Magnetization steps of spins 1 on a 2×5 grid

All 10 sites have spin s = 1. H = Σ J Sᵢ·Sⱼ over 13 bonds:
J = 1 on 1–2, 1–6, 2–3, 2–7, 3–4, 3–8, 4–5, 4–9, 5–10, 6–7, 7–8, 8–9, 9–10
Bound the lowest energy E(S) of each total spin. With M the total Sᶻ, which M are provably the ground state's in H − hM?

Bounds on E(S) are rounded outwards (lower ones down, upper ones up), and the largest ε is rounded up. Gaps, steps and percentages come from the printed numbers.

The polarized state has E(10) = 13×1 = 13. A magnon Σ uᵢS⁻ᵢ lowers this by ε if εuᵢ = Σⱼ J sⱼ(uᵢ − uⱼ). Here Σⱼ J sⱼ is 2 on {1,5,6,10} and 3 on {2,3,4,7,8,9}, which leads to ε(ε − 2)(ε² − 3ε + 1)(ε² − 5ε + 5)(ε² − 7ε + 11)(ε² − 9ε + 19) = 0. The largest ε is the top root of ε² − 9ε + 19, just under 5.6181. With each spin split into 2s spins 1/2, magnons are bosons whose hard cores and SᶻSᶻ repulsion (J > 0) only raise the energy, so E(10 − k) ≥ 13 − 5.6181k, and ε is the saturation field.

For S = 8, split H − (16/3)M into solvable pieces, whose minima add up to a lower bound. S(A) sums the spins on the sites A, and a ⊗ b → c gives the sizes of two spins and of their sum. M′ is a piece's own M:
  (1/3) S₁·S₂ − (2/3)M′ is least at 1 ⊗ 1 → 1: (1/3)×(−1) − (2/3)×1 = −1; likewise S₄·S₅, S₆·S₇ and S₉·S₁₀
  (1/2) S₁·S₆ − M′ is least at 1 ⊗ 1 → 1: (1/2)×(−1) − 1×1 = −3/2; likewise S₅·S₁₀
  (1/3) S₂·S₃ − (2/3)M′ is least at 1 ⊗ 1 → 1: (1/3)×(−1) − (2/3)×1 = −1; likewise S₃·S₄, S₇·S₈ and S₈·S₉
  (1/6) S₂·S(1,3) − (1/2)M′ is least at 1 ⊗ 2 → 2: (1/6)×(−1) − (1/2)×2 = −7/6; likewise S₄·S(3,5), S₇·S(6,8) and S₉·S(8,10)
  (1/2) S(1,7)·S(2,6) − 2M′ is least at 2 ⊗ 2 → 3: (1/2)×0 − 2×3 = −6; likewise S(4,10)·S(5,9)
  (1/2) S(2,8)·S(3,7) − (3/2)M′ is least at 2 ⊗ 2 → 2: (1/2)×(−3) − (3/2)×2 = −9/2; likewise S(3,9)·S(4,8)
Bonds in several pieces get their full J: 1/2 + 1/3 + 1/6 = 1 on 1–2, 2–3; 2×1/2 = 1 on 1–6, 2–7, 3–8 (and bonds equivalent by symmetry). The pieces' fields total 2 + 1 + 2/3 + 1/2 = 25/6 on 1, 5, 6, 10; 2 + 3/2 + 2×2/3 + 1/2 = 16/3 on 2, 4, 7, 9; 2×3/2 + 2×2/3 + 2×1/2 = 16/3 on 3, 8. The field missing on single spins costs at most 4×(7/6)×1 = 14/3. The sum is −4×1 − 2×3/2 − 4×1 − 4×7/6 − 2×6 − 2×9/2 − 14/3 = −124/3, so at M = S, E(S) ≥ −124/3 + (16/3)S.

A moment bound minimizes ⟨H⟩ requiring only ⟨O†O⟩ ≥ 0 for spin polynomials O of a given degree (at degree 3, scalars and vectors on connected sites), and that S² acts as S(S+1) in the moments used. From degree 2 it also uses two facts about a sector's lowest state: ⟨[H, Sᵢ·Sⱼ×Sₖ]⟩ = 0, and ⟨[O, [H, O]]⟩ ≥ 0 for O = Σ c Sᵢ·Sⱼ. At S = 8 the sizes are 15 (<0.1 s), 300 (0.2 s) and 1052 (1 s) moments. Certified bounds on E(S), with the pieces retuned for each S:
S | multiplets | magnons ≥ | pieces ≥ | degree 1 ≥ | degree 2 ≥ | degree 3 ≥ | trial ≤
9 | 9 | 7.381 | 7.000 | −3.496 | 7.242 | 7.381 | 7.382
8 | 45 | 1.763 | 1.333 | −8.096 | 2.193 | 2.388 | 2.413
7 | 155 | −3.855 | −4.000 | −12.142 | −2.211 | −1.994 | −1.943
6 | 405 | −9.473 | −7.667 | −15.649 | −6.013 | −5.791 | −5.719
5 | 837 | −15.091 | −11.250 | −18.632 | −9.241 | −9.028 | −8.943
4 | 1398 | −20.709 | −14.334 | −21.102 | −11.920 | −11.727 | −11.633
3 | 1890 | −26.327 | −17.000 | −23.068 | −14.062 | −13.899 | −13.806
2 | 2025 | −31.945 | −18.000 | −24.537 | −15.674 | −15.548 | −15.466
1 | 1585 | −37.563 | −18.000 | −25.513 | −16.747 | −16.663 | −16.607
0 | 603 | −43.181 | −18.000 | −26.001 | −17.266 | −17.215 | −17.209

Relative to the spectrum's width, about 13 + 17.209 = 30.209, the worst gaps to the trial energies are 86% for magnons (at S = 0), 11% for pieces (at S = 3), 36% for degree 1 (at S = 9), 0.99% for degree 2 (at S = 5) and 0.31% for degree 3 (at S = 4).

M = S is lowest wherever its trial energy − hS is below the lower bound − hS′ of every other spin S′. That proves these steps below saturation:
  M = 0 between h = 0 and −16.663 + 17.209 = 0.546
  M = 1 between h = −16.607 + 17.215 = 0.608 and −15.548 + 16.607 = 1.059
  M = 2 between h = −15.466 + 16.663 = 1.197 and −13.899 + 15.466 = 1.567
  M = 3 between h = −13.806 + 15.548 = 1.742 and −11.727 + 13.806 = 2.079
  M = 4 between h = −11.633 + 13.899 = 2.266 and −9.028 + 11.633 = 2.605
  M = 5 between h = −8.943 + 11.727 = 2.784 and −5.791 + 8.943 = 3.152
  M = 6 between h = −5.719 + 9.028 = 3.309 and −1.994 + 5.719 = 3.725
  M = 7 between h = −1.943 + 5.791 = 3.848 and 2.388 + 1.943 = 4.331
  M = 8 between h = 2.413 + 1.994 = 4.407 and 7.381 − 2.413 = 4.968
  M = 9 between h = 7.382 − 2.388 = 4.994 and 13 − 7.382 = 5.618
The widest of these, at 9/10 of the full M, spans 11% of the saturation field. The graph is bipartite, so Lieb–Mattis gives S = 0 at h = 0 without any numerics.